Quantum bond vibrations in a C₂₃H₁₃⁻ skeleton with six six-membered rings

In a Su–Schrieffer–Heeger model without Coulomb terms, 24 π electrons in all, each of spin ½, move on 23 carbon atoms, bonded along 1–2–3–4–5–6–7–8–9–10–1, 4–9, 5–23–22–18–19–20–21–16–17–18, 6–17, 7–14–15–16, 8–11–12–13–14. The one-electron matrix h has −t on each of the 28 bonds, and each t is the coordinate of its own untruncated oscillator, with the potential (t − 1)²/κ and the quantum ω. In units of an unstrained bond's hopping, κ = 0.8 and ω = 0.2. Enclose the ground energy E, counted from the free oscillators' zero-point energy.

Bounds are rounded outwards (lower ones down, upper ones up), and both terms of a bond's energy are rounded so as to lower it. The tables' gaps come from the printed numbers.

At t = 1, det(x + h) = x(x − 1)²(x + 1)²(x² − 3)(x¹⁶ − 23x¹⁴ + 213x¹² − 1029x¹⁰ + 2811x⁸ − 4405x⁶ + 3818x⁴ − 1646x² + 270). The occupied Hückel levels are −2.631, −2.233, −2.062, −1.732, −1.551, −1.363, −1.230, −1.000, −1.000, −0.793, −0.658, 0, which give −32.506. A Lewis structure that doubles 2–3, 4–5, 6–17, 7–14, 8–11, 9–10, 12–13, 15–16, 18–19, 20–21, 22–23, at t = 1.8, gives E ≤ −11·2.8 = −30.8.

At any geometry the electrons' energy is at least −tr|X| + μ, with X = h − μ, and tr|X| ≤ tr(A + XA⁻¹X)/2 for every matrix A > 0. That is quadratic in the t's, so H lies above a set of softened harmonic oscillators. For μ = 0 and a diagonal A, each atom adds −A/2. A bond gains −ct², with c the mean of 1/A on its two atoms, and its ground energy is −c/(1 − κc) + (ω/2)(√(1 − κc) − 1).
A = 2.4, as in McClelland's bound, gives E ≥ −23·1.2 − 28(0.625 + 0.0184) = −45.6152. Better, take A = 2.2 on the 13 atoms with two bonds and 2.6 on the ten atoms with three bonds:
eight bonds of type 2–2: c = 5/11, 1 − κc = 7/11, energy −0.7143 − 0.0203
ten bonds of type 2–3: c = 60/143, 1 − κc = 95/143, energy −0.6316 − 0.0185
ten bonds of type 3–3: c = 5/13, 1 − κc = 9/13, energy −0.5556 − 0.0168
So E ≥ −(13·2.2 + 10·2.6)/2 − 8·0.7346 − 10·0.6501 − 10·0.5724 = −45.4018.

From above, relaxing the bonds to t = 1 + κp, with p the bond order, moves the levels to −3.78, −3.26, −3.03, −2.59, −2.27, −2.02, −1.80, −1.52, −1.45, −1.19, −1.04, 0, at an elastic cost of 7.694. From the unrounded levels, that determinant gives E ≤ −40.187, and mixing in states with one phonon and one electron–hole pair gives E ≤ −40.379 (50 ms). The unrounded levels' HOMO–LUMO gap goes from 0.658 to 1.036. The tables give upper minus lower bound relative to the upper bound's gain over Hückel, here 7.873. The choice A = |X|, with μ at the Fermi level, makes the inequality exact at one geometry. At the relaxed one its diagonal is 2.03, 2.03, 1.98, 2.28, 2.23, 2.26, 2.24, 2.27, 2.27, 1.99, 1.94, 2.06, 1.93, 2.34, 1.82, 2.33, 2.25, 2.32, 1.91, 2.06, 1.91, 1.95, 2.00. The first two rows are worked above, and each later bound is a separate certificate with a full matrix A.
A | E ≥ | gap
a number | −45.6152 | 67%
by number of bonds | −45.4018 | 64%
|X| with every t ≈ 1.46 | −41.224 | 11%
|X| at the relaxed geometry | −41.086 | 9.0%
optimized (60 ms) | −41.022 | 8.2%

At the relaxed geometry the comparison potential touches the true one and is convex, so for classical nuclei that geometry is the global minimum (to 10⁻⁶ in energy). The optimized A leaves frequencies of 0.56 to 0.83 times ω. Against the determinant it loses 0.835, 4.6% of that in the potential's minimum and 95.4% in zero-point energy, while the phonon admixture gains 0.192. Uncertified:
bonds | Hückel p | relaxed t | mean t in the lower bound
1–2 | 0.63 | 1.49 | 1.49
1–10 | 0.69 | 1.56 | 1.55
2–3 | 0.70 | 1.57 | 1.55
3–4 | 0.59 | 1.47 | 1.46
4–5 | 0.45 | 1.34 | 1.34
4–9 | 0.55 | 1.46 | 1.44
5–6 | 0.54 | 1.45 | 1.43
5–23 | 0.57 | 1.44 | 1.44
6–7 | 0.51 | 1.39 | 1.39
6–17 | 0.54 | 1.43 | 1.42
7–8 | 0.55 | 1.45 | 1.43
7–14 | 0.51 | 1.41 | 1.40
8–9 | 0.43 | 1.32 | 1.32
8–11 | 0.61 | 1.50 | 1.48
9–10 | 0.60 | 1.48 | 1.47
11–12 | 0.65 | 1.50 | 1.50
12–13 | 0.69 | 1.57 | 1.55
13–14 | 0.55 | 1.43 | 1.42
14–15 | 0.57 | 1.46 | 1.45
15–16 | 0.58 | 1.47 | 1.46
16–17 | 0.50 | 1.40 | 1.39
16–21 | 0.55 | 1.44 | 1.43
17–18 | 0.53 | 1.43 | 1.42
18–19 | 0.56 | 1.46 | 1.45
18–22 | 0.53 | 1.40 | 1.40
19–20 | 0.67 | 1.53 | 1.52
20–21 | 0.67 | 1.55 | 1.53
22–23 | 0.73 | 1.60 | 1.58

one change | range of relaxed t | E ≥, relaxed A | E ≥, optimized A | E ≤ | gap
ω = 0.03 | as above | −40.323 | −40.319 | −40.219 | 1.3%
ω = 0.3 | as above | −41.536 | −41.413 | −40.460 | 12%
ω = 0.5 | as above | −42.434 | −42.160 | −40.603 | 19%
ω = 1 | as above | −44.680 | −43.893 | −40.886 | 36%
κ = 0.1 | 1.04 to 1.07 | −33.598 | −33.595 | −33.498 | 9.8%
κ = 0.2 | 1.08 to 1.15 | −34.683 | −34.675 | −34.487 | 9.5%
κ = 0.3 | 1.13 to 1.22 | −35.760 | −35.746 | −35.474 | 9.2%
κ = 1.2 | 1.45 to 1.92 | −45.322 | −45.186 | −44.286 | 7.6%
κ = 1.5 | 1.55 to 2.16 | unstable | −48.295 | −47.211 | 7.4%